Onsager's bound for 15 fermions with three internal states around a charge 15

In atomic units and in the continuum, 15 fermions of unit mass, each with three internal states, around a fixed charge 15 have H = Σ (pᵢ²/2 − 15/rᵢ) + Σ 1/rᵢⱼ, with 105 pairs. Bound the lowest energy E.

Final and intermediate bounds are rounded outwards (lower ones down, upper ones up), with their coefficients rounded in the safe direction. Gaps and percentages come from the printed numbers.

1. Bare shells. The repulsion is positive and can be dropped. The levels −225/(2n²), with 3n² places each, fill as 3, 12, so E ≥ −(225/2)·(3 + 12/4) = −675.

2. Screened shells. Let v = δ/(e^(δr) − 1). Lowering the centrifugal 1/r² to v² + δv makes −15v solvable (Eckart), with levels −(15/n − nδ/2)²/2 for all ℓ < n. Once n²δ ≥ 30 a level counts as 0, which is higher. Their filled sum is at least
S = −(3/2)(15 − δ/2)² − 6(15/2 − δ)² = −675 + 225δ/2 − 51δ²/8.
A cloud with potential Q(1/r − v) turns p²/2 − 15/r into Q/15 of the screened operator plus 1 − Q/15 of the bare one, and each is filled separately.

3. Onsager's inequality. The kernel (1 − e^(−μr))/r < 1/r is positive definite, and completing its square about a potential u(r)/r with u(0) = 0 gives Σ 1/rᵢⱼ ≥ Σ u(rᵢ)/rᵢ − ½∫(u′² + u″²/μ²)dr − 15μ/2. For u = Q(1 − rv) the integral term is Q²(δ + δ³/(5μ²))(15 − π²)/36, and (15 − π²)/36 < 1/7. The best μ/δ is near (4Q²/525)^(1/3). Here and below, the rows show the best Q from a scan of integers, and a few others.
Q = 7, μ = 0.72δ: E ≥ (7/15)S − (8/15)·675 − (49/7 + 49/(35·0.72²) + 15·0.72/2)δ ≥ −675 + 37.39δ − 2.975δ², at least −557.6 for δ = 6.3.
Q = 11, μ = 0.97δ: E ≥ (11/15)S − (4/15)·675 − (121/7 + 121/(35·0.97²) + 15·0.97/2)δ ≥ −675 + 54.26δ − 4.675δ², at least −517.6 for δ = 5.8.
Q = 15, μ = 1.2δ: E ≥ S − (225/7 + 225/(35·1.2²) + 15·1.2/2)δ ≥ −675 + 66.89δ − 6.375δ², at least −499.6 for δ = 5.2.

4. A trial state. For this bound, take the filling 1s³ 2p⁹ 2s³, which needn't be the atom's own. Average over determinants and drop exchange. By Newton's theorem each pair repels by at most ⟨1/r⟩ of its later member, so each subshell sees a point charge Z* and can be hydrogenic. Within a nodeless one there is a further factor 1 − C(4n, 2n)/16ⁿ, at most 5/8 for 1s and 0.73 for 2p. Some combination of hydrogenic 1s and 2s is orthogonal to the 1s already chosen, and serves as 2s with energy at most −Z*²/8.
1s³: Z* = 15 − 5/8 = 14.375, energy −3·14.375²/2 ≤ −309.9
2p⁹: Z* = 15 − 3 − 4·0.73 = 9.08, energy −9·9.08²/8 ≤ −92.7
2s³: Z* = 15 − 12 − 1 = 2, energy −3·2²/8 = −1.5
The sum gives E ≤ −404.1.

Result: −499.6 ≤ E ≤ −404.1. Relative to the trial state's total binding, 404.1, the gaps are 67.0% (no repulsion) and 23.6% (Onsager). Screening with Q = 15 closes 64.7% of the first gap.

Uncertified slack: at Q = 15 and δ = 5.2 the true one-particle levels are 1s³ −76.88, 2s³ −2.65, 2p⁹ −0.98. They sum to about −247.4, against S ≈ −262.4, so step 2 loses 15. A numerical mean field with exchange gives −420.4, which is 16.3 below the trial bound. That leaves 64.2 of the gap 95.5 to Onsager's step and that estimate's own error.

Second case. 15 fermions of unit mass, each with three internal states, around a fixed charge 21 have H = Σ (pᵢ²/2 − 21/rᵢ) + Σ 1/rᵢⱼ, with 105 pairs.

1. Bare shells. The levels −441/(2n²), with 3n² places each, fill as 3, 12, so E ≥ −(441/2)·(3 + 12/4) = −1323.

2. Screened shells. Their filled sum is at least
S = −(3/2)(21 − δ/2)² − 6(21/2 − δ)² = −1323 + 315δ/2 − 51δ²/8.

3. One kernel for everything. The kernel w = 1/r − v has a positive Fourier transform (Mathieu's inequality), and w(0) = δ/2. So the w-energy of 15 unit charges and a central −Q, self-energies included, isn't negative: Σ 1/rᵢⱼ ≥ QΣ w(rᵢ) − (15 + Q²)δ/4.
Q = 7: E ≥ (1/3)S − (2/3)·1323 − (15/4 + 49/4)δ ≥ −1323 + 36.5δ − 2.125δ², at least −1166.3 for δ = 8.6.
Q = 10: E ≥ (10/21)S − (11/21)·1323 − (15/4 + 100/4)δ ≥ −1323 + 46.25δ − 3.036δ², at least −1146.9 for δ = 7.6.
Q = 15: E ≥ (5/7)S − (2/7)·1323 − (15/4 + 225/4)δ ≥ −1323 + 52.5δ − 4.554δ², at least −1171.7 for δ = 5.8.

4. Onsager's inequality. The kernel (1 − e^(−μr))/r < 1/r is positive definite, and completing its square about a potential u(r)/r with u(0) = 0 gives Σ 1/rᵢⱼ ≥ Σ u(rᵢ)/rᵢ − ½∫(u′² + u″²/μ²)dr − 15μ/2. The best μ/δ is near (4Q²/525)^(1/3).
Q = 7, μ = 0.72δ: E ≥ (1/3)S − (2/3)·1323 − (49/7 + 49/(35·0.72²) + 15·0.72/2)δ ≥ −1323 + 37.39δ − 2.125δ², at least −1158.6 for δ = 8.8.
Q = 11, μ = 0.97δ: E ≥ (11/21)S − (10/21)·1323 − (121/7 + 121/(35·0.97²) + 15·0.97/2)δ ≥ −1323 + 54.26δ − 3.340δ², at least −1102.7 for δ = 8.1.
Q = 15, μ = 1.2δ: E ≥ (5/7)S − (2/7)·1323 − (225/7 + 225/(35·1.2²) + 15·1.2/2)δ ≥ −1323 + 66.89δ − 4.554δ², at least −1077.4 for δ = 7.3.
Q = 17, μ = 1.3δ: E ≥ (17/21)S − (4/21)·1323 − (289/7 + 289/(35·1.3²) + 15·1.3/2)δ ≥ −1323 + 71.57δ − 5.161δ², at least −1074.9 for δ = 6.9.

5. A trial state.
1s³: Z* = 21 − 5/8 = 20.375, energy −3·20.375²/2 ≤ −622.7
2p⁹: Z* = 21 − 3 − 4·0.73 = 15.08, energy −9·15.08²/8 ≤ −255.8
2s³: Z* = 21 − 12 − 1 = 8, energy −3·8²/8 = −24
The sum gives E ≤ −902.5.

Result: −1074.9 ≤ E ≤ −902.5. Relative to the trial state's total binding, 902.5, the gaps are 46.6% (no repulsion), 27.1% (Onsager, one kernel) and 19.1% (Onsager). Screening with Q = 17 closes 59.0% of the first gap.

Uncertified slack: at Q = 17 and δ = 6.9 the true one-particle levels are 1s³ −166.66, 2s³ −15.32, 2p⁹ −12.74. They sum to about −660.6, against (17/21)S − (4/21)·1323 ≈ −689.0, so step 2 loses 28.4. A numerical mean field with exchange gives −941.0, which is 38.5 below the trial bound. That leaves 105.5 of the gap 172.4 to Onsager's step and that estimate's own error.